Anticommuting sets for an Ising–XXZ model on an open chain of four sites

Each site has a spin ½ with Pauli matrices X, Y, Z, and a string is a product of these. Enclose the lowest eigenvalue E₀ of
  (a) H = 4Z₁Z₂ + 4Z₂Z₃ + 4Z₃Z₄ + 3X₁X₂ + 3Y₁Y₂ + 3X₃X₄ + 3Y₃Y₄
  (b) H = 2Z₁Z₂ + Z₂Z₃ + 2Z₃Z₄ + 3X₃X₄ + 3Y₃Y₄ + 3X₁X₂ + 3Y₁Y₂
  (c) H = 3Z₁Z₂ + 3Z₂Z₃ + 3Z₃Z₄ + 2X₃X₄ + 2Y₃Y₄ + 2X₁X₂ + 2Y₁Y₂

Bounds are rounded outwards (lower ones down, upper ones up). Percentages come from the rounded numbers as printed.

(a) Giving each term its own lowest eigenvalue, E₀ ≥ −24. These terms anticommute:
  Z₂Z₃ with X₁X₂, Y₁Y₂, X₃X₄, Y₃Y₄
A sum Σ aP of mutually anticommuting strings squares to Σ a², so it is at least −√(Σ a²). Splitting the terms into such groups,
  4Z₂Z₃ + 3X₃X₄ ≥ −√(16 + 9) = −5
  3X₁X₂ + 4Z₁Z₂ + 3Y₁Y₂ + 4Z₃Z₄ + 3Y₃Y₄ ≥ −17 (term by term)
and E₀ ≥ −22.

Putting a = ⟨P⟩ gives Σ⟨P⟩² ≤ 1 on any such set. These inequalities can be added with weights, even where the sets overlap. The weighted sets
  4 × {Z₁Z₂}
  3 × {Z₂Z₃, X₁X₂}
  3 × {Z₂Z₃, Y₁Y₂}
  3 × {Z₂Z₃, X₃X₄}
  4 × {Z₃Z₄}
  3 × {Z₂Z₃, Y₃Y₄}
add up to 4⟨Z₁Z₂⟩² + 12⟨Z₂Z₃⟩² + 4⟨Z₃Z₄⟩² + 3⟨X₁X₂⟩² + 3⟨Y₁Y₂⟩² + 3⟨X₃X₄⟩² + 3⟨Y₃Y₄⟩² ≤ 20. By Cauchy–Schwarz, with each squared coupling divided by its coefficient in that sum,
  ⟨H⟩² ≤ 20·(16/4 + 16/12 + 16/4 + 9/3 + 9/3 + 9/3 + 9/3) = 1280/3,
so E₀ ≥ −16√15/3 ≥ −20.6560.

For an upper bound, start from the state with Z₁Z₂ = Y₁Y₂ = Z₃Z₄ = Y₃Y₄ = −1. With c = cos θ and s = sin θ, U = exp(iθG/2) has U†PU = cP + i·sPG if P anticommutes with G. Apply U for
  G = Y₁X₂Z₃, c₁ = 24/25, s₁ = −7/25
Only products of the fixed strings have nonzero means in the starting state, so ⟨Z₁Z₂⟩ = ⟨Z₃Z₄⟩ = −1, ⟨Z₂Z₃⟩ = s₁ = −7/25, ⟨X₁X₂⟩ = ⟨Y₁Y₂⟩ = ⟨X₃X₄⟩ = ⟨Y₃Y₄⟩ = −c₁ = −24/25. This gives ⟨H⟩ = 4·(−1) + 4·(−7/25) + 4·(−1) + 3·(−24/25) + 3·(−24/25) + 3·(−24/25) + 3·(−24/25) = −20.64.

Hence −20.6560 ≤ E₀ ≤ −20.64, a gap of 0.078% of the trial energy's depth below the spectrum's mean (at 0). Numerically (uncertified) E₀ ≈ −20.6491, so the upper bound has 57% of the slack. In the numerical ground state the sets have Σ⟨P⟩² ≈ 1.00, 1.00, 1.00, 1.00, 1.00, 1.00. Equality in the bound would need, among other things, ⟨X₁X₂⟩ ≈ −0.97, ⟨Y₁Y₂⟩ ≈ −0.97 and ⟨X₃X₄⟩ ≈ −0.97, where that state has −0.95, −0.95 and −0.95.

(b) Term by term, E₀ ≥ −17. These terms anticommute:
  Z₂Z₃ with X₃X₄, Y₃Y₄, X₁X₂, Y₁Y₂
Grouping the terms,
  Z₂Z₃ + 3X₃X₄ ≥ −√(1 + 9) = −√10
  3X₁X₂ + 2Z₁Z₂ + 3Y₁Y₂ + 2Z₃Z₄ + 3Y₃Y₄ ≥ −13 (term by term)
and E₀ ≥ −13 − √10 ≥ −16.1623.

The weighted sets
  2 × {Z₁Z₂}
  3 × {Z₂Z₃, X₁X₂}
  3 × {Z₂Z₃, Y₁Y₂}
  3 × {Z₂Z₃, X₃X₄}
  2 × {Z₃Z₄}
  3 × {Z₂Z₃, Y₃Y₄}
add up to 2⟨Z₁Z₂⟩² + 12⟨Z₂Z₃⟩² + 2⟨Z₃Z₄⟩² + 3⟨X₃X₄⟩² + 3⟨Y₃Y₄⟩² + 3⟨X₁X₂⟩² + 3⟨Y₁Y₂⟩² ≤ 16. By Cauchy–Schwarz,
  ⟨H⟩² ≤ 16·(4/2 + 1/12 + 4/2 + 9/3 + 9/3 + 9/3 + 9/3) = 772/3,
so E₀ ≥ −16.0417.

For an upper bound, take the state with X₁X₂ = Y₁Y₂ = X₃X₄ = Y₃Y₄ = −1. Only products of the fixed strings have nonzero means, so ⟨Z₁Z₂⟩ = ⟨Z₃Z₄⟩ = −1, ⟨Z₂Z₃⟩ = 0. This gives ⟨H⟩ = 2·(−1) + 2·(−1) + 3·(−1) + 3·(−1) + 3·(−1) + 3·(−1) = −16.

Hence −16.0417 ≤ E₀ ≤ −16, a gap of 0.26% of the trial energy's depth below the spectrum's mean (at 0). Numerically E₀ ≈ −16.0416, so the upper bound has over 99% of the slack.

(c) Term by term, E₀ ≥ −17. Grouping the terms,
  3Z₂Z₃ + 2X₃X₄ ≥ −√(9 + 4) = −√13
  2X₁X₂ + 3Z₁Z₂ + 2Y₁Y₂ + 3Z₃Z₄ + 2Y₃Y₄ ≥ −12 (term by term)
and E₀ ≥ −12 − √13 ≥ −15.6056.

The weighted sets
  3 × {Z₁Z₂}
  2 × {Z₂Z₃, X₁X₂}
  2 × {Z₂Z₃, Y₁Y₂}
  2 × {Z₂Z₃, X₃X₄}
  3 × {Z₃Z₄}
  2 × {Z₂Z₃, Y₃Y₄}
add up to 3⟨Z₁Z₂⟩² + 8⟨Z₂Z₃⟩² + 3⟨Z₃Z₄⟩² + 2⟨X₃X₄⟩² + 2⟨Y₃Y₄⟩² + 2⟨X₁X₂⟩² + 2⟨Y₁Y₂⟩² ≤ 14. By Cauchy–Schwarz,
  ⟨H⟩² ≤ 14·(9/3 + 9/8 + 9/3 + 4/2 + 4/2 + 4/2 + 4/2) = 847/4,
so E₀ ≥ −11√7/2 ≥ −14.5517.

For an upper bound, take these blocks side by side (unnormalized, with Z = 1 on ↑):
  |↑↓⟩ − |↓↑⟩ on sites 1 and 2, with ⟨Z₂⟩ = 0, ⟨X₁X₂⟩ = ⟨Y₁Y₂⟩ = ⟨Z₁Z₂⟩ = −1
  |↑↓⟩ − |↓↑⟩ on sites 3 and 4, with ⟨Z₃⟩ = 0, ⟨X₃X₄⟩ = ⟨Y₃Y₄⟩ = ⟨Z₃Z₄⟩ = −1
A term's mean is the product of its parts' means in the blocks. This gives ⟨H⟩ = 3·(−1) + 3·(−1) + 2·(−1) + 2·(−1) + 2·(−1) + 2·(−1) = −14.

Hence −14.5517 ≤ E₀ ≤ −14, a gap of 3.9% of the trial energy's depth below the spectrum's mean (at 0). Numerically E₀ ≈ −14.5440, so the upper bound has 99% of the slack. In the ground state the sets have Σ⟨P⟩² ≈ 1.00, 1.00, 1.00, 1.00, 1.00, 1.00. Equality in the bound would need, among other things, ⟨X₃X₄⟩ ≈ −0.96, ⟨Y₃Y₄⟩ ≈ −0.96 and ⟨X₁X₂⟩ ≈ −0.96, where that state has −0.94, −0.94 and −0.94.